Charge transfer with three strictly correlated electrons on 8 sites of a simple cubic lattice

A finite lattice model has three electrons, at most one per site. The sites are A (0,0,0), B (0,1,0), C (3,1,0), D (2,0,1), E (3,0,1), F (2,1,1), G (3,1,1), H (2,2,1). The softened Coulomb pair energy 200/√(r² + 2) is rounded to w = 115, 100, 89, 82, 76, 71, 60, 58, 55 at squared distances r² = 1, 2, 3, 4, 5, 6, 9, 10, 11. For 0 ≤ x ≤ 0.9 the mean occupations are ρ = A 1 − x, B 1 − x, C 0.2, D 0.3, E 0.2, F 0.2, G x, H 0.1 + x. A plan is a mixture of configurations (lists of occupied sites) with these means, and V(x) is the least mean repulsion of any plan.

The pair energies are
    B  C  D   E   F   G   H
A 115 58 76  58  71  55  60
B     60 71  55  76  58  71
C        89 100 100 115  89
D           115 115 100  82
E               100 115  76
F                   115 115
G                       100

Lower bounds. For a potential u on the sites, let c be the least of repulsion minus summed u over the 56 configurations. Averaging over a plan gives V(x) ≥ c + Σ u_i ρ_i(x), a line of slope u_G + u_H − u_A − u_B. Each u below is optimal at the stated x, and a configuration that attains c is in brackets.
1. At x = 0, u = (56, 62, 5, 34, 0, 34, 0, 18) has c = 233 − 123 = 110 (ABC) and Σuρ = 137.8 − 100x, so V ≥ 247.8 − 100x.
2. At x = 0.9, u = (0, 14, 89, 67, 76, 115, 115, 95) has c = 215 − 210 = 5 (AGH) and Σuρ = 99.6 + 196x, so V ≥ 104.6 + 196x.
3. Lines 1 and 2 cross at x ≈ 0.48, where u = (22, 29, 12, 23, 0, 39, 21, 16) has c = 228 − 72 = 156 (ABG) and Σuρ = 69.7 − 14x, so V ≥ 225.7 − 14x.
4. Lines 1 and 3 cross at x ≈ 0.26, where u = (37, 43, 10, 24, 0, 39, 5, 14) has c = 233 − 90 = 143 (ABC) and Σuρ = 98.4 − 61x, so V ≥ 241.4 − 61x.
5. Lines 2 and 3 cross at x ≈ 0.58, where u = (0, 8, 44, 58, 36, 78, 57, 52) has c = 194 − 88 = 106 (AEH) and Σuρ = 62.2 + 101x, so V ≥ 168.2 + 101x.
6. Lines 1 and 4 cross at x ≈ 0.16, where u = (37, 43, 5, 24, 0, 34, 0, 9) has c = 233 − 85 = 148 (ABC) and Σuρ = 95.9 − 71x, so V ≥ 243.9 − 71x.
7. Lines 3 and 4 cross at x ≈ 0.33, where u = (22, 29, 5, 23, 0, 39, 14, 9) has c = 228 − 65 = 163 (ABG) and Σuρ = 67.6 − 28x, so V ≥ 230.6 − 28x.
8. Lines 2 and 5 cross at x ≈ 0.67, where u = (0, 8, 71, 67, 72, 93, 93, 67) has c = 194 − 139 = 55 (AEH) and Σuρ = 82 + 152x, so V ≥ 137 + 152x.
9. Lines 1 and 6 cross at x ≈ 0.13, where u = (47, 53, 5, 34, 0, 34, 0, 9) has c = 233 − 105 = 128 (ABC) and Σuρ = 118.9 − 91x, so V ≥ 246.9 − 91x.
10. Lines 4 and 7 cross at x ≈ 0.33, where u = (31, 38, 5, 23, 0, 39, 5, 9) has c = 262 − 108 = 154 (ABF) and Σuρ = 85.6 − 55x, so V ≥ 239.6 − 55x.
11. Lines 5 and 8 cross at x ≈ 0.61, where u = (0, 8, 65, 67, 66, 87, 87, 61) has c = 194 − 127 = 67 (AEH) and Σuρ = 77.8 + 140x, so V ≥ 144.8 + 140x.
12. Lines 2 and 8 cross at x ≈ 0.74, where u = (0, 14, 77, 67, 72, 103, 99, 83) has c = 215 − 182 = 33 (AGH) and Σuρ = 92.8 + 168x, so V ≥ 125.8 + 168x.
13. Lines 2 and 12 cross at x ≈ 0.76, where u = (0, 14, 85, 67, 72, 111, 107, 91) has c = 215 − 198 = 17 (AGH) and Σuρ = 96.8 + 184x, so V ≥ 113.8 + 184x.

Upper bounds. At both ends, and wherever the highest line changes, a plan attains it:
x = 0: 0.3 ABD + 0.2 ABC + 0.2 ABE + 0.2 ABF + 0.1 ABH costs 0.3·262 + 0.2·233 + 0.2·228 + 0.2·262 + 0.1·246 = 247.8.
Lines 1 and 9, x = 0.9/9 = 0.1: 0.2 ABC + 0.2 ABE + 0.2 ABF + 0.1 ABD + 0.1 ABG + 0.1 ADH + 0.1 BDH costs 0.2·233 + 0.2·228 + 0.2·262 + 0.1·262 + 0.1·228 + 0.1·218 + 0.1·224 = 237.8.
Lines 9 and 6, x = 3/20 = 0.15: 0.2 ABE + 0.2 ABF + 0.15 ABC + 0.15 ABG + 0.15 ADH + 0.1 BDH + 0.05 BCD costs 0.2·228 + 0.2·262 + 0.15·233 + 0.15·228 + 0.15·218 + 0.1·224 + 0.05·220 = 233.25.
Lines 6 and 4, x = 2.5/10 = 0.25: 0.25 ABG + 0.2 ABF + 0.2 AEH + 0.15 BCD + 0.1 BDH + 0.05 ABC + 0.05 ADH costs 0.25·228 + 0.2·262 + 0.2·194 + 0.15·220 + 0.1·224 + 0.05·233 + 0.05·218 = 226.15.
Lines 4 and 10, x = 1.8/6 = 0.3: 0.3 ABG + 0.2 AEH + 0.2 BDH + 0.1 ABF + 0.1 ACF + 0.1 BCD costs 0.3·228 + 0.2·194 + 0.2·224 + 0.1·262 + 0.1·229 + 0.1·220 = 223.1.
Lines 10 and 7, x = 9/27 = 1/3: 1/3 ABG + 4/15 BDH + 1/6 ACF + 1/6 AEH + 1/30 BCD + 1/30 BEF costs (1/3)·228 + (4/15)·224 + (1/6)·229 + (1/6)·194 + (1/30)·220 + (1/30)·231 = 3319/15.
Lines 7 and 3, x = 4.9/14 = 0.35: 0.3 ABG + 0.25 BDH + 0.2 AEH + 0.15 ACF + 0.05 BCF + 0.05 BDG costs 0.3·228 + 0.25·224 + 0.2·194 + 0.15·229 + 0.05·236 + 0.05·229 = 220.8.
Lines 3 and 5, x = 57.5/115 = 0.5: 0.3 AGH + 0.2 AEH + 0.2 BCF + 0.2 BDG + 0.1 BDH costs 0.3·215 + 0.2·194 + 0.2·236 + 0.2·229 + 0.1·224 = 218.7.
Lines 5 and 11, x = 23.4/39 = 0.6: 0.3 AGH + 0.2 BFG + 0.2 CDH + 0.1 AEH + 0.1 BDG + 0.1 BEH costs 0.3·215 + 0.2·249 + 0.2·260 + 0.1·194 + 0.1·229 + 0.1·202 = 228.8.
Lines 11 and 8, x = 7.8/12 = 0.65: 0.3 AGH + 0.2 BFG + 0.2 CDH + 0.1 BEH + 0.1 DGH + 0.05 AEH + 0.05 BEG costs 0.3·215 + 0.2·249 + 0.2·260 + 0.1·202 + 0.1·282 + 0.05·194 + 0.05·228 = 235.8.
Lines 8 and 12, x = 11.2/16 = 0.7: 0.3 AGH + 0.2 BFG + 0.2 DGH + 0.1 BEH + 0.1 CDH + 0.1 CEH costs 0.3·215 + 0.2·249 + 0.2·282 + 0.1·202 + 0.1·260 + 0.1·265 = 243.4.
Lines 12 and 13, x = 12/16 = 0.75: 0.25 AGH + 0.25 DGH + 0.15 BFG + 0.15 CEH + 0.1 BGH + 0.05 CDH + 0.05 EFH costs 0.25·215 + 0.25·282 + 0.15·249 + 0.15·265 + 0.1·229 + 0.05·260 + 0.05·291 = 251.8.
Lines 13 and 2, x = 9.2/12 = 23/30: 0.3 DGH + 7/30 AGH + 1/6 CEH + 2/15 BFG + 0.1 BGH + 1/30 CFH + 1/30 EFH costs 0.3·282 + (7/30)·215 + (1/6)·265 + (2/15)·249 + 0.1·229 + (1/30)·304 + (1/30)·291 = 3823/15.
x = 0.9: 0.3 DGH + 0.2 EGH + 0.1 AGH + 0.1 BGH + 0.1 CFH + 0.1 CGH + 0.1 FGH costs 0.3·282 + 0.2·291 + 0.1·215 + 0.1·229 + 0.1·304 + 0.1·304 + 0.1·330 = 281.
Mixing neighbouring plans attains it in between, so V is exact throughout. Its greatest sag below its end-to-end chord is 47.54, and relative to that the largest gap was 41% with 2 lines, 19% with 3 or 4, 6.2% with 5 to 7, 1.2% with 8 to 11 and 0.24% with 12.

At a kink two potentials are optimal, so their difference stops a combination of counts n from fluctuating:
x | slope | in every optimal plan
0.1 | −100 → −91 | n(ABH) = 2
0.15 | −91 → −71 | n(ABD) = 2
0.25 | −71 → −61 | n(CFGH) = 1
0.3 | −61 → −55 | 5n(EFG) + 4n(D) − n(A) = 4, and also n(AD) = 1
1/3 | −55 → −28 | n(G) − n(AB) = −1
0.35 | −28 → −14 | n(CGH) = 1
0.5 | −14 → 101 | 3n(F) − n(D) − 4n(C) − 57n(B) − 58n(A) = −58, and also n(AB) = 1
0.6 | 101 → 140 | 7n(EG) + 4n(C) − 3n(AB) = 4, and also n(ABC) = 1
0.65 | 140 → 152 | n(ABD) = 1
0.7 | 152 → 168 | 8n(H) + 5n(F) + 3n(BCG) = 11, and also n(FH) = 1
0.75 | 168 → 184 | n(CFGH) = 2
23/30 | 184 → 196 | n(G) − n(ABD) = 0
For any bias b between −14 and 101, V(x) − bx is least at x = 0.5.